Two-electron density-matrix bounds for HBF⁺, (8e, 8o)

The model geometry is linear, with these bond lengths in Å: B–F 1.21; B–H 1.19. H is the Coulomb Hamiltonian of 8 electrons in the 8 natural orbitals of a ¹A₁ CASSCF/cc-pVDZ solution, with 3 inner orbitals (3 a₁) kept full. This finite model is defined by its integrals in double precision, and its lower bounds say nothing about the continuum.

Orbitals (C2v labels; main atomic weights; outer means beyond the valence shells):
1 (a₁): σ(B–F, B–H); B 2s 39%, H 1s 28%, F 2p 26%
2 (a₁): σ(B–F, B–H); F 2p 51%, B 2p 30%
3 (b₁), 4 (b₂): F 2pπ
5 (a₁): σ*(B–F, B–H); B 2s 48%, H 1s 20%, non-valence 16%
6 (b₁), 7 (b₂): partly outer F pπ
8 (a₁): σ*(B–H); H 1s 35%, B 2p 32%, non-valence 23%

The determinant Φ with occupations |22220000⟩ lies at −124.4034 hartree. E is H's lowest singlet eigenvalue, in millihartree (mEh) from there, and −E will be called the correlation energy. How closely does each positivity condition bound E, and what does it forbid?

Energy bounds are rounded outwards (lower ones down, upper ones up). The gaps and percentages that follow come from the printed numbers, and are rounded down where marked ≥.

⟨H⟩ is linear in the one- and two-electron density matrices (the moments), so its minimum under conditions that every state obeys is a lower bound, here certified in interval arithmetic. The minimizing moments are called the optimum. With annihilators a, occupations n = a†a and their total N, ⟨B†B⟩ ≥ 0 for any linear combination B of monomials aa (D), a†a† (Q) or a†a (G). For aaa (T1) or a†aa (T2), the three-electron terms cancel in ⟨B†B + BB†⟩ ≥ 0. The moments are spin-invariant, and obey the sum rules ⟨X(N − 8)⟩ = ⟨XS_z⟩ = 0 for X = 1 or a†a. So the 8 electrons form 10 singlet and 18 triplet pairs, as do the 8 holes. The 352 distinct moments fill blocks of these sizes.
operators | A₁ | A₂ | B₁ | B₂
D, Q, spin 0 | 16 | 4 | 8 | 8
D, Q, spin 1 | 8 | 4 | 8 | 8
G, spin 0 | 24 | 8 | 16 | 16
G, spin 1 | 24 | 8 | 16 | 16
T1, spin 1/2 | 52 | 32 | 42 | 42
T1, spin 3/2 | 12 | 16 | 14 | 14
T2, spin 1/2 | 160 | 96 | 128 | 128
T2, spin 3/2 | 64 | 48 | 56 | 56

H couples Φ by V = 280 mEh to a function with occupations |22110110⟩ that lies Δ = 2457 above it, so those two alone reach about Δ/2 − √(V² + Δ²/4) = −32. Full CI (492 ¹A₁ functions) gives a state Ψ with the leading weights |22220000⟩ 0.958, |22110110⟩ 0.0074, |11221001⟩ 0.0045, |22020200⟩ 0.0044, |22200020⟩ 0.0044, |21121100⟩ 0.0029 and occupations 1.983, 1.979, 1.976, 1.976, 0.024, 0.024, 0.024, 0.014. Ψ proves E ≤ −122.737 and is numerically exact, so a lower bound's gap to that is its own slack. Among cheaper upper bounds, CISD (51 functions) gives −116.7, CISDT (159 functions) gives −117.9 and CISDTQ (333 functions) gives −122.540.

In the ladder, Pauli caps each spin orbital at one electron. An eigenvalue is the least value of a condition's mean square over B with coefficients of norm 1, and the last column has those below −10⁻⁵ of the next two conditions, at each optimum.
conditions | E ≥ | gap | gap over −E | seconds | eigenvalues
D | −5841 | 5718.263 | 4659% | 0.04 | Q −3.0, G −12
D+Pauli | −3963 | 3840.263 | 3129% | 0.04 | Q −1.0, G −5.9
DQ | −694 | 571.263 | 465% | 0.05 | G −1.0, T1 −0.19
DG | −132.10 | 9.363 | 7.6% | 0.08 | Q −0.021, T1 −0.019
DQG | −127.72 | 4.983 | 4.1% | 0.09 | T1 −0.0032, T2 −0.0042
DQG+T1 | −125.09 | 2.353 | 1.9% | 0.2 | T2 −0.0017
DQG+T2 | −123.044 | 0.307 | 0.25% | 1.2 | –
DQG+T1+T2 | −123.043 | 0.306 | 0.25% | 1.4 | –

D alone lets orbital 1 [σ(B–F, B–H)] hold 3.63 electrons, and Pauli closes 33% of the D gap.

The D+Pauli optimum violates Q, for example on orbitals 1, 2 [σ(B–F, B–H)]. Take B₁ = a†₂↑a†₂↓ and B₂ = a†₁↑a†₁↓.
rounded mean of | Ψ | D+Pauli
B₁†B₁ = (1−n₂↑)(1−n₂↓) = 1 − n₂↑ − n₂↓ + n₂↑n₂↓ | 0.003 | 0.701
B₂†B₂ = (1−n₁↑)(1−n₁↓) = 1 − n₁↑ − n₁↓ + n₁↑n₁↓ | 0.004 | −0.083
B₁†B₂ = a₂↓a₂↑a†₁↑a†₁↓ = a†₁↑a†₁↓a₂↓a₂↑ | 0.003 | −1.105
The last column's −0.083 for B₂ is already impossible, and the cross term makes it worse. For B = B₁ + B₂, ⟨B†B⟩ = 0.701 − 0.083 − 2×1.105 = −1.592, against 0.013 in Ψ. In all, Q closes 85% of the D+Pauli gap. Imposing this 2×2 block alone gives E ≥ −3769, or 5.9% of the gain from Q. All of Q on these 2 orbitals gives E ≥ −2976, or 30% of that gain.

The DQ optimum violates G, for example on orbitals 3, 4 [F 2pπ] and 6, 7 [partly outer F pπ]. Take B₁ = a†₇↑a₄↑, B₂ = a†₇↓a₄↓ and B₃ = a†₃↑a₆↑.
rounded mean of | Ψ | DQ
B₁†B₁ = n₄↑(1−n₇↑) = n₄↑ − n₄↑n₇↑ | 0.988 | 0.920
B₂†B₂ = n₄↓(1−n₇↓) = n₄↓ − n₄↓n₇↓ | 0.988 | 0.920
B₃†B₃ = (1−n₃↑)n₆↑ = n₆↑ − n₃↑n₆↑ | 0.011 | 0.080
B₁†B₂ = a†₄↑a₇↑a†₇↓a₄↓ = −a†₄↑a†₇↓a₇↑a₄↓ | 0.006 | 0.003
B₁†B₃ = a†₄↑a₇↑a†₃↑a₆↑ = a†₃↑a†₄↑a₇↑a₆↑ | 0.037 | 0.282
B₂†B₃ = a†₄↓a₇↓a†₃↑a₆↑ = a†₃↑a†₄↓a₇↓a₆↑ | 0.049 | 0.271
For B = B₁ + B₂ − 3B₃, the last column gives ⟨B†B⟩ = 0.920 + 0.920 + 9×0.080 + 2×0.003 − 6×0.282 − 6×0.271 = −0.752, against 1.571 in Ψ. In all, G closes 99.1% of the DQ gap. Imposing this 3×3 block alone gives E ≥ −683, or 1.9% of the gain from G. All of G on these 4 orbitals gives E ≥ −602, or 16% of that gain.

The DG optimum violates Q, for example on orbitals 3 [F 2pπ] and 6 [partly outer F pπ]. Take B₁ = a†₆↑a†₆↓ and B₂ = a†₃↑a†₃↓.
rounded mean of | Ψ | DG
B₁†B₁ = (1−n₆↑)(1−n₆↓) = 1 − n₆↑ − n₆↓ + n₆↑n₆↓ | 0.9812 | 0.9821
B₂†B₂ = (1−n₃↑)(1−n₃↓) = 1 − n₃↑ − n₃↓ + n₃↑n₃↓ | 0.0050 | 0.0030
B₁†B₂ = a₆↓a₆↑a†₃↑a†₃↓ = a†₃↑a†₃↓a₆↓a₆↑ | −0.0674 | −0.0776
In the last column the cross term's size exceeds the Cauchy–Schwarz limit √(0.9821×0.0030) = 0.0543. For B = B₁ + 9B₂, ⟨B†B⟩ = 0.9821 + 81×0.0030 − 18×0.0776 = −0.1717, against 0.1730 in Ψ. In all, Q closes 47% of the DG gap. Imposing this 2×2 block alone gives E ≥ −131.82, or 6.4% of the gain from Q. All of Q on these 2 orbitals gives E ≥ −131.81, or 6.6% of that gain.

The DQG optimum violates T1, for example on orbitals 2 [σ(B–F, B–H)], 5 [σ*(B–F, B–H)] and 8 [σ*(B–H)]. For B = a₈↑a₅↑a₂↑ (braces are anticommutators), {B†, B} = n₂↑n₅↑n₈↑ + (1−n₂↑)(1−n₅↑)(1−n₈↑) = 1 − n₂↑ − n₅↑ − n₈↑ + n₂↑n₅↑ + n₂↑n₈↑ + n₅↑n₈↑ has the mean 0.0002 in Ψ, but −0.0012 in that optimum. In all, T1 closes 53% of the DQG gap. Imposing this inequality alone gives E ≥ −127.61, or 4.2% of the gain from T1. All of T1 on these 3 orbitals gives E ≥ −127.61, or 4.2% of that gain.

The DQG optimum violates T2, for example on orbitals 1 [σ(B–F, B–H)], 3 [F 2pπ], 5 [σ*(B–F, B–H)] and 6 [partly outer F pπ]. Take B₁ = a†₅↓a₆↑a₁↑ and B₂ = a†₆↓a₆↑a₃↑.
rounded mean of | Ψ | DQG
{B₁†, B₁} = n₁↑(1−n₅↓)n₆↑ + (1−n₁↑)n₅↓(1−n₆↑) = n₅↓ − n₁↑n₅↓ + n₁↑n₆↑ − n₅↓n₆↑ | 0.0136 | 0.0101
{B₂†, B₂} = n₃↑n₆↑(1−n₆↓) + (1−n₃↑)(1−n₆↑)n₆↓ | 0.0007 | 0.0000
{B₁†, B₂} = −[n₆↑ + (1−n₆↑)]a†₁↑a†₆↓a₅↓a₃↑ = −a†₁↑a†₆↓a₅↓a₃↑ | −0.0015 | −0.0024
In the last column B₂ has a mean square of about zero, which by Cauchy–Schwarz leaves no room for such a cross term. For B = B₁ + 3B₂, ⟨B†B + BB†⟩ = 0.0101 + 9×0.0000 − 6×0.0024 = −0.0043, against 0.0109 in Ψ. In all, T2 closes 94% of the DQG gap. Imposing this 2×2 block alone gains next to nothing. All of T2 on these 4 orbitals gives E ≥ −127.66, or 1.3% of the gain from T2.

T2 closes 87% of the DQG+T1 gap. Its eigenvalue −0.0017 at that optimum belongs to B = 0.29 a†₂↑a₅↑a₁↑ + 0.25 a†₂↓a₅↑a₁↓ + 0.25 a†₈↓a₅↓a₅↑ + 0.24 n₈↓a₈↑ − 0.21 n₁↑a₅↑ + …

The optima's moments, here and above, are uncertified. In this selection, n with no arrow counts both spins, and S is an orbital's spin.
rounded mean of | Ψ | DQG+T1+T2 | DQG+T1 | DQG | DQ
n₁ | 1.983 | 1.983 | 1.982 | 1.981 | 1.928
n₂ | 1.979 | 1.979 | 1.979 | 1.978 | 1.867
n₃, n₄ | 1.976 | 1.976 | 1.975 | 1.974 | 1.840
n₅ | 0.024 | 0.024 | 0.026 | 0.027 | 0.132
n₆, n₇ | 0.024 | 0.024 | 0.025 | 0.026 | 0.159
n₈ | 0.014 | 0.014 | 0.014 | 0.014 | 0.073
a†₆↑a†₆↓a₃↓a₃↑ | −0.067 | −0.068 | −0.069 | −0.069 | −0.264
a†₅↑a†₅↓a₁↓a₁↑ | −0.047 | −0.047 | −0.045 | −0.035 | −0.124
a†₅↑a†₅↓a₂↓a₂↑ | −0.047 | −0.047 | −0.048 | −0.052 | −0.161
S₃·S₆ | −0.009 | −0.009 | −0.010 | −0.009 | −0.005
S₅·S₈ | −0.004 | −0.004 | −0.003 | −0.004 | −0.004

So −123.043 ≤ E ≤ −122.737. CISD provably holds at least 116.7/127.72 ≥ 91.3% of the correlation energy by DQG, and 116.7/123.043 ≥ 94.8% by DQG+T1+T2.